The order of levels in a linear-plus-quadratic potential in three dimensions

(a) A particle in three dimensions has H = −∇² + V with V = r²/4 + r (ħ²/2m = 1). Let E(n, ℓ) be the level with n radial nodes and angular momentum ℓ ≥ 0. Place E(1, 2) among the nodeless levels E(0, ℓ).
(b) As in (a), with V = r² + r.

Bounds are rounded outwards (lower ones down, upper ones up). Percentages come from the rounded numbers as printed.

(a) Sector ℓ = 2. Writing ψ = r²Yf(r), with Y a spherical harmonic, makes f a radial function in 7 dimensions, with ∇²f = f″ + 6f′/r and weight r⁶. Let ξ = P exp(−∫W dr) have one node. States that vanish at ξ's node form a subspace of codimension one, on which Barta's argument works on each side, so E(1, 2) ≥ inf U with U = Hξ/ξ = V + div W − W² + (2WP′ − ∇²P)/P and div W = W′ + 6W/r. W is chosen to cancel the pole, and primes mean d/dr. Take P = r − 9/4 and W = r/2 + 5/24. Then
  2WP′ − ∇²P = r + 5/12 − 6/r = (1 + 8/(3r))(r − 9/4)
  V + div W − W² = 19r/24 + 1991/576 + 5/(4r)
  U = 19r/24 + 2567/576 + 47/(12r)
  r(U − 127/16) = 19r²/24 − 2005r/576 + 47/12 = (19/24)(r − 11/5)² + 7r/2880 + 17/200 ≥ 0
so E(1, 2) ≥ 127/16 > 7.93.

Take φ = r^(7/2) e^(−3r) and the orthogonal χ = (r − 7/3)φ. Matrix elements are taken as (g, Hh) = ∫(g′h′ + Vgh). Averaging over the normalized φ², ⟨rⁿ⁺¹⟩/⟨rⁿ⟩ = (n + 14)/6, so ⟨1/r²⟩ = 3/13, ⟨1/r⟩ = 6/13, ⟨r⟩ = 7/3, ⟨r²⟩ = 35/6, ⟨r³⟩ = 140/9 and ⟨r⁴⟩ = 1190/27. Then
  (φ, Hφ) = ⟨r²/4 + r + 9 − 21/r + 49/(4r²)⟩ = 35/24 + 7/3 + 9 − 126/13 + 147/52 = 1849/312
  (φ, Hχ) = ⟨r³/4 + 5r²/12 + 20r/3 − 45 + 259/(4r) − 343/(12r²)⟩ = 35/9 + 175/72 + 140/9 − 45 + 777/26 − 343/52 = 17/104
  (χ, Hχ) = ⟨r⁴/4 − r³/6 + 205r²/36 − 572r/9 + 725/4 − 1127/(6r) + 2401/(36r²)⟩ = 595/54 − 70/27 + 7175/216 − 4004/27 + 725/4 − 1127/13 + 2401/156 = 3085/936
  ‖χ‖² = ⟨r² − 14r/3 + 49/9⟩ = 35/6 − 98/9 + 49/9 = 7/18
The Ritz values solve (E − 1849/312)(E − 3085/364) = 2601/37856, so E(0, 2) ≤ 31453/4368 − √((5567/4368)² + 2601/37856) < 5.90 and E(1, 2) ≤ 31453/4368 + √((5567/4368)² + 2601/37856) < 8.51.

Sector ℓ = 3, where ψ = r³f(r) times a harmonic and the weight is r⁸. The state f = e^(−a²r²/2) has ⟨rⁿ⁺²⟩/⟨rⁿ⟩ = (n + 9)/(2a²) and ⟨r⟩ = 128/(35√π·a), and kinetic energy 9a²/2. So ⟨H⟩ = 9a²/2 + 9/(8a²) + 128/(35√π·a), which has a minimum near a = 0.813, and a = 3/4 gives E(0, 3) ≤ 81/32 + 2 + 512/(105√π) < 7.29.

Sector ℓ = 5, where ψ = r⁵f(r) times a harmonic and the weight is r¹². Here H ≥ inf U with U = V + div W − W² and div W = W′ + 12W/r. For W = 2,
  div W = 24/r and W² = 4
  U = r²/4 + r − 4 + 24/r
  r(U − 46/5) = r³/4 + r² − 66r/5 + 24 = (r − 3)²(r/4 + 173/80) + (27/80)(r − 11/3)² ≥ 0
so E(0, 5) ≥ 46/5 = 9.2.

So E(0, 3) < E(1, 2) < E(0, 5), with 7.93 ≤ E(1, 2) ≤ 8.51, a width of 23% of its numerical height above E(0, 2). These bounds don't place E(0, 4). Numerically (uncertified), E(1, 2) ≈ 8.409, E(0, 2) ≈ 5.854, E(0, 3) ≈ 7.213, E(0, 4) ≈ 8.532 and E(0, 5) ≈ 9.824.

(b) Sector ℓ = 2. Writing ψ = r²Yf(r), with Y a spherical harmonic, makes f a radial function in 7 dimensions, with ∇²f = f″ + 6f′/r and weight r⁶. Take P = r − 7/4 and W = 48r/49. Then
  2WP′ − ∇²P = 96r/49 − 6/r = (96/49 + 24/(7r))(r − 7/4)
  V + div W − W² = 97r²/2401 + r + 48/7
  U = 97r²/2401 + r + 432/49 + 24/(7r)
  r(U − 9887/784) = 97r³/2401 + r² − 425r/112 + 24/7 = (r − 7/4)²(97r/2401 + 384/343) + 15r²/686 ≥ 0
so E(1, 2) ≥ 9887/784 > 12.61.

Take φ = r^(7/2) e^(−4r) and the orthogonal χ = (r − 7/4)φ. Averaging over the normalized φ², ⟨rⁿ⁺¹⟩/⟨rⁿ⟩ = (n + 14)/8, so ⟨1/r²⟩ = 16/39, ⟨1/r⟩ = 8/13, ⟨r⟩ = 7/4, ⟨r²⟩ = 105/32, ⟨r³⟩ = 105/16 and ⟨r⁴⟩ = 1785/128. Then
  (φ, Hφ) = ⟨r² + r + 16 − 28/r + 49/(4r²)⟩ = 105/32 + 7/4 + 16 − 224/13 + 196/39 = 11015/1248
  (φ, Hχ) = ⟨r³ − 3r²/4 + 57r/4 − 60 + 259/(4r) − 343/(16r²)⟩ = 105/16 − 315/128 + 399/16 − 60 + 518/13 − 343/39 = 451/4992
  (χ, Hχ) = ⟨r⁴ − 5r³/2 + 249r²/16 − 1423r/16 + 725/4 − 1127/(8r) + 2401/(64r²)⟩ = 1785/128 − 525/32 + 26145/512 − 9961/64 + 725/4 − 1127/13 + 2401/156 = 58139/19968
  ‖χ‖² = ⟨r² − 7r/2 + 49/16⟩ = 105/32 − 49/8 + 49/16 = 7/32
The Ritz values solve (E − 11015/1248)(E − 58139/4368) = 203401/5451264, so E(0, 2) ≤ 64461/5824 − √((39173/17472)² + 203401/5451264) < 8.82 and E(1, 2) ≤ 64461/5824 + √((39173/17472)² + 203401/5451264) < 13.32.

Sector ℓ = 3, where ψ = r³f(r) times a harmonic and the weight is r⁸. The state f = e^(−a²r²/2) has ⟨rⁿ⁺²⟩/⟨rⁿ⟩ = (n + 9)/(2a²) and ⟨r⟩ = 128/(35√π·a), and kinetic energy 9a²/2. So ⟨H⟩ = 9a²/2 + 9/(2a²) + 128/(35√π·a), which has a minimum near a = 1.06, and a = 1 gives E(0, 3) ≤ 9/2 + 9/2 + 128/(35√π) = 9 + 128/(35√π) < 11.07.

Sector ℓ = 5, where ψ = r⁵f(r) times a harmonic and the weight is r¹². Here H ≥ inf U with U = V + div W − W² and div W = W′ + 12W/r. For W = 3,
  div W = 36/r and W² = 9
  U = r² + r − 9 + 36/r
  r(U − 113/8) = r³ + r² − 185r/8 + 36 = r(r − 5/2)² + 6(r − 235/96)² + 71/1536 ≥ 0
so E(0, 5) ≥ 113/8 > 14.12.

So E(0, 3) < E(1, 2) < E(0, 5), with 12.61 ≤ E(1, 2) ≤ 13.32, a width of 16% of its numerical height above E(0, 2). These bounds don't place E(0, 4). Numerically (uncertified), E(1, 2) ≈ 13.140, E(0, 2) ≈ 8.750, E(0, 3) ≈ 11.007, E(0, 4) ≈ 13.235 and E(0, 5) ≈ 15.443.